Glauber dynamics of a lattice gas on the kagome lattice

Every site of the kagome lattice (each site has 4 neighbours) has a particle (●) or none (○). A configuration's weight has a factor 1/3 per bond with both ends occupied and 3/2 per particle. At rate 1 each site is redrawn given the rest. Bound the generator's least nonzero decay rate Δ, for all large periodic systems whose sides are multiples of 6 cells.

All bounds and ranges are rounded outwards (lower limits down, upper ones up). The percentage width comes from the printed bounds.

Dobrushin's bound. A one-site difference between two coupled copies heals at rate 1. It spreads to a neighbour no faster than its influence, the total variation by which it changes that neighbour's law. So Δ ≥ 1 − Σ influence. Throughout, outside neighbours are treated as independent, even if shared or adjacent, which only adds cases. A site's law, as one neighbour (the partner) changes, with one row for each value of its odds:
other neighbours | odds ●:○ without the partner | P(●) if the partner is ●, ○ | influence
●●● | 1:18 | 1/55, 1/19 | 36/1045
●●○ | 1:6 | 1/19, 1/7 | 12/133
●○○ | 1:2 | 1/7, 1/3 | 4/21
○○○ | 3:2 | 1/3, 3/5 | 4/15
Here 1 − (4·4/15) is −1/15, so it fails.

Pairs. Minus the generator is a sum H of projectors hₓ = 1 − (conditional average over site x), which commute unless adjacent, so H² ≥ H + Σ{h,h′} over bonds. Also {h,h′} ≥ −c(h + h′), with c the two sites' maximal correlation given the rest. The largest distinct values:
their odds without each other | joint weights | c²
3:2, 3:2 | [[3,6], [6,4]] | 24²/(9·10·9·10) = 16/225
So the largest c equals the largest influence, and this gains nothing on Dobrushin.

The coefficient of h may depend on the other sites, which h leaves alone. An exact check shows {h,h′} + ah + a′h′ ≥ 0 with these a, listed by the site's odds without its partner, for partner ●, ○:
1:18 → 0.206, 0.032; 3:2 → 0.341, 0.206; 1:6 → 0.264, 0.08; 1:2 → 0.332, 0.161
Over its bonds, a site's a add up to 4·0.206 = 0.824 amid ●●●●; 0.032 + 3·0.264 = 0.824 amid ●●●○; 2·0.08 + 2·0.332 = 0.824 amid ●●○○; 0.341 + 3·0.161 = 0.824 amid ●○○○; 4·0.206 = 0.824 amid ○○○○. The largest possible sum is 0.824, so Δ ≥ 0.176.

Clusters. A semidefinite program shares the products in H² among the bonds and the connected sets of k sites, so that each set's Σb{h,h′} + Σah is ≥ 0 for every boundary. Then Δ ≥ 1 − Σa, summed over the sets that contain a site.
k | shapes | boundary cases | Δ ≥ (each a constant) | Δ ≥ (each a depends on the neighbours) | unknowns in the latter | seconds
2 | 1 | 10 | fails (≈ −0.067) | 0.178 | 8 | 0.02
3 | 2 | 50 | 0.474 | 0.533 | 37 | 0.08
4 | 2 | 136 | 0.480 | 0.536 | 68 | 0.9
5 | 4 | 517 | 0.510 | 0.553 | 154 | 27
Without the positive products of non-neighbours, k = 5 gives 0.544.

Upper bound. Δ ≤ ⟨H²⟩/⟨H⟩ for any test function. Take Σεₓuₓ, with u = 1, 0 on ●, ○ and ε having phases in multiples of π/3 whose differences have mean cosine −1/2 (averaging over the pattern's symmetric images gives every such bond that mean). With dₓ = hₓuₓ, the ratio is 1 + 2Σ_bonds Re(ε*ε′)⟨dd′⟩/Σ_sites |ε|²⟨d²⟩. Each average lies between its extremes over all boundary conditions of a surrounding patch:
patch | ⟨d²⟩ | ⟨dd′⟩ | Δ ≤
7 sites (0.01 s) | 0.152 to 0.223 | 0.0263 to 0.0537 | 0.765
10 sites (0.02 s) | 0.155 to 0.213 | 0.0275 to 0.0484 | 0.742
14 sites (0.02 s) | 0.162 to 0.194 | 0.0288 to 0.0425 | 0.704
20 sites (0.4 s) | 0.173 to 0.19 | 0.0312 to 0.0384 | 0.672
Per cell, the last is 1 + (−6·0.0312)/(3·0.19). So 0.553 ≤ Δ ≤ 0.672, a width of 18% of the upper bound.